Is Seidl's plan optimal for three particles with a Gaussian repulsion?

On a continuous line, the unit cells from x = 0 to 9 have constant densities ρ = A 0.05, B 0.15, C 0.35, D 0.6, E 0.7, F 0.6, G 0.35, H 0.15, J 0.05. Pairs at distance d repel with w = exp(−d²/20.25). V is the least mean repulsion of any plan, a joint distribution of the 3 positions with density ρ.

Bounds on V are rounded outwards (lower ones down, upper ones up), and percentages come from the printed numbers. Numbers after “at least” are rounded down, and those after “within” up, as is the constant κ.

With ∫xρ = 13.5 and ∫x²ρ = 69.30, the mean d² of a pair is at most (69.30 − 182.25/3) = 8.55, which would need a fixed centre of mass. As w is falling and convex in d², V ≥ 1.966.

The running totals of ρ are 0.05, 0.2, 0.55, 1.15, 1.85, 2.45, 2.8, 2.95, 3. Seidl's plan puts particles where they reach t, t + 1 and t + 2, for t uniform in (0, 1), moving linearly through
t | positions | repulsion, at the unrounded positions
0 | 0, 3.75, 5.25 | 1.651
0.05 | 1, 3.83, 5.33 | 1.963
0.15 | 1.67, 4, 5.5 | 2.143
0.2 | 2, 4.07, 5.58 | 2.233
0.45 | 2.71, 4.43, 6 | 2.337
0.55 | 3, 4.57, 6.29 | 2.337
0.8 | 3.42, 4.93, 7 | 2.233
0.85 | 3.5, 5, 7.33 | 2.143
0.95 | 3.67, 5.17, 8 | 1.963
1 | 3.75, 5.25, 9 | 1.651
Integrating over t gives V ≤ 2.186169. The plan would be optimal if w were convex in d, but w is concave below d ≈ 3.18. The tangent at d = 5.05 stays under w down to 0, and using it on that stretch makes w convex and gives V ≥ 1.945077. The two differ because neighbours come within 1.50.

A plan on cell centres becomes a continuous one, with the same distances, when all particles slide together across their cells. This one gives V ≤ 2.157:
probability | cells | d | repulsion, rounded
0.05 | AEF | 4, 5, 1 | 0.454 + 0.291 + 0.952 = 1.697
0.15 | BFF | 4, 4, 0 | 0.454 + 0.454 + 1.000 = 1.908
0.35 | CEG | 2, 4, 2 | 0.821 + 0.454 + 0.821 = 2.096
0.15 | DDH | 0, 4, 4 | 1.000 + 0.454 + 0.454 = 1.908
0.25 | DEF | 1, 2, 1 | 0.952 + 0.821 + 0.952 = 2.725
0.05 | DEJ | 1, 5, 4 | 0.952 + 0.291 + 0.454 = 1.697

For a lower bound, take any plan and round each coordinate up or down at random, independently and without bias, to a mesh of spacing h. That adds a variance of h²/6 on average, so if w″ ≤ κ the repulsion rises by at most κh²/6 for each pair, or κh²/2 in all. Here w″ peaks at d² = 30.375, and κ = 0.0441 suffices. Whatever the plan, each cell's weight goes equally to its ends, giving node occupations m. So for any potential u on the nodes, the rounded plan costs at least the mesh bound, Σmu + min(repulsion − Σu), minimized over all their configurations. For h = 1, with an optimal u rounded:
x = 0, 1, 2, 3, 4, 5, 6, 7, 8, 9: m = 0.025, 0.1, 0.25, 0.475, 0.65, 0.65, 0.475, 0.25, 0.1, 0.025; u = 0, 0.326, 0.693, 1.06, 1.287, 1.287, 1.06, 0.693, 0.326, 0
Rounded down, Σmu is 3.0918 and the minimum is −0.9933, with particles at 3, 4 and 6.

Finer meshes, with upper bounds from sliding plans across cells of side h (the best of which stands for V in gap/V), give
h | nodes | mesh bound | κh²/2, rounded up | V ≥ | V ≤ | gap/V | time
1 | 10 | 2.098 | 0.023 | 2.075 | 2.157 | 3.9% | <0.01 s
1/2 | 19 | 2.1176 | 0.0056 | 2.1120 | 2.1309 | 0.89% | <0.01 s
1/4 | 37 | 2.1230 | 0.0014 | 2.1216 | 2.1265 | 0.23% | 0.02 s
1/8 | 73 | 2.12435 | 0.00035 | 2.12400 | 2.12522 | 0.057% | 0.06 s
1/16 | 145 | 2.12466 | 0.00009 | 2.12457 | 2.12489 | 0.015% | 0.2 s
1/32 | 289 | 2.124750 | 0.000022 | 2.124728 | 2.124805 | 0.0036% | 2 s

In the finest mesh plan, particles can coincide, and the centre of mass has variance 0.18, against 0.48 in Seidl's. A particle's mean distance to its nearest neighbour, by its cell, is (uncertified)
cell | A | B | C | D | E | F | G | H | J
Seidl's plan | 3.29 | 2.46 | 1.82 | 1.52 | 1.55 | 1.52 | 1.82 | 2.46 | 3.29
mesh plan | 4.46 | 3.62 | 2.18 | 0.62 | 1.02 | 0.62 | 2.18 | 3.62 | 4.46

The best of these bounds are 2.124728 ≤ V ≤ 2.124805, so Seidl's plan is too high by at least 2.8%. Changing the range in w = exp(−d²/s), and taking the better of the mesh h = 1/16 and the bounds from Seidl's plan:
s | V ≥ | V ≤ | Seidl's plan | which is
2.25 | 0.51060 | 0.51126 | 0.51126 | within 0.13%, but not proved optimal
6.25 | 1.27536 | 1.27592 | 1.28735 | too high by at least 0.89%
49 | 2.5657 | 2.5660 | 2.6111 | too high by at least 1.7%
182.25 | 2.8673 | 2.8674 | 2.8866 | too high by at least 0.66%